Seven quantum particles joined as a network of 12 bonds: bounds from springs

Seven distinguishable particles of mass 1 move in the three-dimensional continuum at zero total momentum. They are bonded along 12, 14, 15, 16, 17, 23, 24, 25, 34, 35, 45, 56, and H = Σpᵢ²/2mᵢ + Σ_bonds v(r), with ħ = 1. Bound the ground-state energy E for v = ln r and v = r.

Bounds are rounded outwards (lower ones down, upper ones up), and the constants in their formulas in the safe direction. Percentages come from the printed numbers.

If the kinetic energy is at least Σap², with each p conjugate to its bond, then E is at least the sum of the lowest levels e(a) of ap² + v. The naive split divides each particle's 1/2m equally among its bonds. Any springs kr²/2 on the bonds give a split that wastes nothing: if their ground state has ⟨r²⟩ = (3/2)D on a bond, then a = kD²/2 and p = Σₗ⟨rₗ·r⟩pₗ/⟨r²⟩ (optimized Hall–Post). In the tables D, a and e are rounded down in turn, and sums count each bond of a row. For k = 1 the normal modes' z = ω² solve (z − 5)(z⁵ − 19z⁴ + 133z³ − 417z² + 565z − 259) = 0, and are 0.940, 1.86, 3.97, 5, 5.92, 6.31, so Σω = ΣD ≈ 11.51.
bonds | naive a | D | a
12, 14 | 1/10 + 1/8 = 9/40 | 0.90062 | 0.40555
15 | 1/10 + 1/10 = 1/5 | 0.84443 | 0.35653
16 | 1/10 + 1/4 = 7/20 | 1.04524 | 0.54626
17 | 1/10 + 1/2 = 3/5 | 1.28700 | 0.82818
23, 34 | 1/8 + 1/6 = 7/24 | 0.95768 | 0.45857
24 | 1/8 + 1/8 = 1/4 | 0.89442 | 0.39999
25, 45 | 1/8 + 1/10 = 9/40 | 0.86757 | 0.37633
35 | 1/6 + 1/10 = 4/15 | 0.93706 | 0.43904
56 | 1/10 + 1/4 = 7/20 | 1.04650 | 0.54758

For v = ln r, scaling gives e(a) ≥ 1.04433 + (ln a)/2. The best springs obey k ∝ 1/D, solved by iteration (0.05 s) and rounded.
bond | naive e | e at k = 1 | tuned k | D | a | e
12 (×2) | 0.2985 | 0.5930 | 0.94 | 0.93818 | 0.41368 | 0.6029
15 | 0.2396 | 0.5286 | 1 | 0.88231 | 0.38923 | 0.5725
16 | 0.5194 | 0.7419 | 0.74 | 1.19038 | 0.52429 | 0.7214
17 | 0.7889 | 0.9500 | 0.49 | 1.79363 | 0.78819 | 0.9253
23 (×2) | 0.4282 | 0.6545 | 0.87 | 1.01091 | 0.44454 | 0.6389
24 | 0.3511 | 0.5861 | 0.96 | 0.92057 | 0.40677 | 0.5945
25 (×2) | 0.2985 | 0.5556 | 0.99 | 0.89016 | 0.39223 | 0.5763
35 | 0.3834 | 0.6327 | 0.9 | 0.98518 | 0.43676 | 0.6301
56 | 0.5194 | 0.7432 | 0.75 | 1.18094 | 0.52298 | 0.7202
Summing over bonds gives E ≥ 4.8522 (naive), 7.7887 (k = 1) and 7.8002 (tuned k). Parabolas α + 0.571 kr²/2 that touch v lie above it, so envelope theory gives Σα + (3/2)Σω ≤ −1.7024 + 15.8753 × √0.571, and E ≤ 10.2937. A Gaussian with variances sD has ⟨H⟩ ≤ 3.9689/s + 6 ln s + 4.5595, so E ≤ 8.0799 at s = 0.661. Write it as exp(−ρ²/4s). Any function of this hyperradius ρ sees at most −0.88198∇² + 12 ln ρ − 12.443 in 18 dimensions, the operator that reproduces those terms, so E ≤ 8.0249.
Thus 7.8002 ≤ E ≤ 8.0249. Relative to ⟨T⟩ = 6, the three splits fall short by 53%, 3.9% and 3.7%, and the envelope misses by 38%. Tuning the springs closes 5% of the gap left at k = 1.

For v = r, scaling gives e(a) ≥ 2.3381 a^(1/3). The best springs obey k ∝ 1/√D, solved by iteration (0.05 s) and rounded.
bond | naive e | e at k = 1 | tuned k | D | a | e
12 (×2) | 1.422 | 1.73065 | 0.97 | 0.91841 | 0.40908 | 1.73566
15 | 1.367 | 1.65791 | 1 | 0.86179 | 0.37134 | 1.68055
16 | 1.647 | 1.91130 | 0.88 | 1.10534 | 0.53758 | 1.90112
17 | 1.972 | 2.19569 | 0.77 | 1.45412 | 0.81406 | 2.18314
23 (×2) | 1.550 | 1.80301 | 0.94 | 0.98222 | 0.45343 | 1.79624
24 | 1.472 | 1.72271 | 0.97 | 0.90909 | 0.40082 | 1.72390
25 (×2) | 1.422 | 1.68805 | 0.99 | 0.87979 | 0.38314 | 1.69817
35 | 1.504 | 1.77704 | 0.95 | 0.95960 | 0.43739 | 1.77481
56 | 1.647 | 1.91284 | 0.88 | 1.10361 | 0.53590 | 1.89914
Summing over bonds gives E ≥ 18.397 (naive), 21.62091 (k = 1) and 21.62280 (tuned k). Parabolas α + 0.843 kr²/2 that touch v lie above it, so envelope theory gives Σα + (3/2)Σω ≤ 7.631 + 16.634 × √0.843, and E ≤ 22.904. A Gaussian with variances sD has ⟨H⟩ ≤ 4.1585/s + 19.060 √s, so E ≤ 21.686 at s = 0.575. Functions of its hyperradius see at most −0.92412∇² + 4.5553 ρ in 18 dimensions, so E ≤ 21.672.
Thus 21.62280 ≤ E ≤ 21.672. Relative to the best upper bound, the three splits fall short by 15%, 0.24% and 0.23%, and the envelope misses by 5.7%. Tuning the springs closes 4% of the gap left at k = 1.